A donor in a prolate valley and a parabolic well

The masses along x, y and z are 1, 1 and 10. In effective atomic units H = ½p_x² + ½p_y² + 0.05p_z² + 0.0125z² − 1/r. Enclose E, the lowest level with L_z = m = 2 and even parity under z → −z, in the 3D continuum.

Bounds are rounded outwards (lower ones down, upper ones up). Gaps and percentages come from the printed numbers.

Without the attraction the spectrum starts at E₀ = 0.025, the zero-point energy of the well.

Lowering every inverse mass to 0.1 and dropping the harmonic term leaves a Coulomb level with n = 3, so E ≥ −1/(2·0.1·3²) ≥ −0.55556. The kinetic energy contains 0.05(p_x² + p_y² + p_z²) and 0.45(p_x² + p_y²). Each can take part of the charge, as a Coulomb problem in 3 and 2 dimensions with n ≥ 3 and 5/2. Shares in the ratio 0.9 : 5.625 give E ≥ −1/13.05 ≥ −0.07663. From above, the trial function r² e^(−λr) with nℓ = 3d has ⟨H⟩ = (61/140)λ² − (1/3)λ + 0.025/λ², and λ = 0.62 gives E ≤ 0.02586.

To prove E ≥ ε, show that H − ε has no negative eigenvalue. For a share t of the kinetic energy, write H − ε = [t(p² + λ²)/2 − 1/r] + W. The bracket is diagonal in the Sturmians, which are Coulomb functions with the common exponent λ and ⟨1/r⟩ = 1. Its entries are tλn − 1, with n = radial nodes + ℓ + 1, so only the first few are negative. W is a sum of squares ‖Xψ‖². Projecting each Xψ on a few Sturmians can only lower it, and leaves a finite matrix (Bazley–Fox).

Take t = 0.1, λ = 1.45 and ε = −0.10513, so that W = 0.45(p_x² + p_y²) + 0.0125z² + 0.000005. Drop the last term, which is positive. Let c₁ to c₈ be ψ's coefficients on (nℓ) = 3d, 4d, 5d, 5g, 6d, 6g, 7d, 7g. The bracket is nonnegative on all others, and on these it gives
  −0.565c₁² − 0.42c₂² − 0.275c₃² − 0.275c₄² − 0.13c₅² − 0.13c₆² + 0.015c₇² + 0.015c₈².
Projected on n ≤ 5, the term in p_x² + p_y² adds
  1.653(c₁ + (17√6/114)c₂ − 0.1149c₃ + (25√7/266)c₄ − (2√14/133)c₅ + 0.07863c₆)²
  + 1.751(c₂ + (9√14/119)c₃ − (√42/714)c₄ − (4√21/119)c₅ + 0.2153c₆)²
  + 1.184(c₃ − (√3/54)c₄ + (√6/4)c₅ − (√30/54)c₆)²
  + 0.7250(c₄ + (√10/10)c₆)²
  + 0.6525(c₅)²
  + 0.6525(c₆)².
The term in z² adds
  0.02460(c₁ − (√6/2)c₂ + (√21/7)c₃ + (5√7/7)c₄ − (√14/28)c₅ − (√70/14)c₆)²
  + 0.03690(c₂ − (3√14/7)c₃ − (10√42/63)c₄ + (3√21/14)c₅ + 2.114c₆ − (√21/21)c₇ − (√2310/63)c₈)².
The sum has the diagonal 1.11, 1.63, 1.18, 0.680, 1.05, 0.872, 0.0168, 0.0365. Eliminating c₈ down to c₁ gives the pivots 0.036, 0.016, 0.772, 1.01, 0.602, 0.726, 0.805, 0.281. With no negative pivots, E ≥ −0.10513.

Now every square is projected on n ≤ N + 1 and ℓ ≤ max ℓ + 1. The upper bound is Rayleigh–Ritz's on n ≤ N, with its own λ, and both are checked in interval arithmetic.
N | max ℓ | functions | λ | t | lower | upper | gap/binding | seconds, given λ
3 | 2 | 1 | 1.7 | – | none found | 0.0264 | – | 0.05
4 | 3 | 2 | 1.5 | 0.096 | −0.108 | 0.023 | 1.7 | 0.05
5 | 4 | 4 | 1.3 | 0.097 | −0.083 | −0.022 | 0.79 | 0.05
7 | 6 | 9 | 1.3 | 0.084 | −0.069 | −0.037 | 0.41 | 0.06
9 | 8 | 16 | 1.3 | 0.077 | −0.0602 | −0.0449 | 0.20 | 0.06
12 | 11 | 30 | 1.3 | 0.073 | −0.0553 | −0.0483 | 0.091 | 0.06
16 | 15 | 56 | 1.5 | 0.056 | −0.05284 | −0.0510 | 0.024 | 0.07
22 | 19 | 108 | 1.5 | 0.056 | −0.05227 | −0.05182 | 0.0058 | 0.09
30 | 23 | 198 | 2 | 0.034 | −0.052146 | −0.052037 | 0.0014 | 0.1
42 | 29 | 378 | 2.5 | 0.022 | −0.0521218 | −0.052106 | 2.0e-4 | 0.3
57 | 37 | 684 | 3 | 0.016 | −0.0521190 | −0.0521177 | 1.7e-5 | 1
λ and t are only roughly tuned in each row, so a row can do worse than an earlier bound. The binding energy obeys 0.0771177 ≤ E₀ − E ≤ 0.0771190, and relative gaps use its lower end. The earlier lower bounds fall short of the best upper one by 653% (heaviest mass), 32% (split charge) and 69% (the worked projection).

At N = 30 and ε = −0.052146, W = 0.483(p_x² + p_y²) + 0.033|p_z − ½iz|² + 0.00425z² + 0.000646. Without the term in p_x² + p_y², the bound is −1.4; without |p_z − ½iz|², the bound is −0.05239; without z², the bound is −0.0564.

Keeping only the lowest angular momenta, at N = 30 and the same λ, with t searched afresh:
max ℓ | its weight in ψ at N = 57 (uncertified) | lower | upper
2 | 0.5853 | −0.138 | 0.022
4 | 0.2261 | −0.102 | −0.022
6 | 0.1024 | −0.079 | −0.037
8 | 0.0467 | −0.0617 | −0.0449
10 | 0.0213 | −0.0536 | −0.0484

The best Ritz function's moments (uncertified), with the first trial's in brackets, are ⟨1/r⟩ ≈ 0.150 (0.207), ⟨x² + y²⟩ ≈ 71.0 (31.2), ⟨z²⟩ ≈ 0.918 (5.20), ⟨p_x² + p_y²⟩ ≈ 0.146 (0.329) and ⟨p_z²⟩ ≈ 0.273 (0.0549).

Other levels, bounded the same way:
sector | level | lower | upper | level − E ≥ | ≤
m = 0, even in z | 1 | −0.921393 | −0.921371 | −0.869276 | −0.869252
m = 1, even in z | 1 | −0.165269 | −0.165262 | −0.113152 | −0.113143

Varying the coefficient of z²:
coefficient of z² | E₀ | binding at least | at most
0.002 | 0.01 | 0.074890 | 0.074891
0.008 | 0.02 | 0.076630 | 0.076636
0.0125 | 0.025 | 0.077117 | 0.077119
0.032 | 0.04 | 0.07786 | 0.07801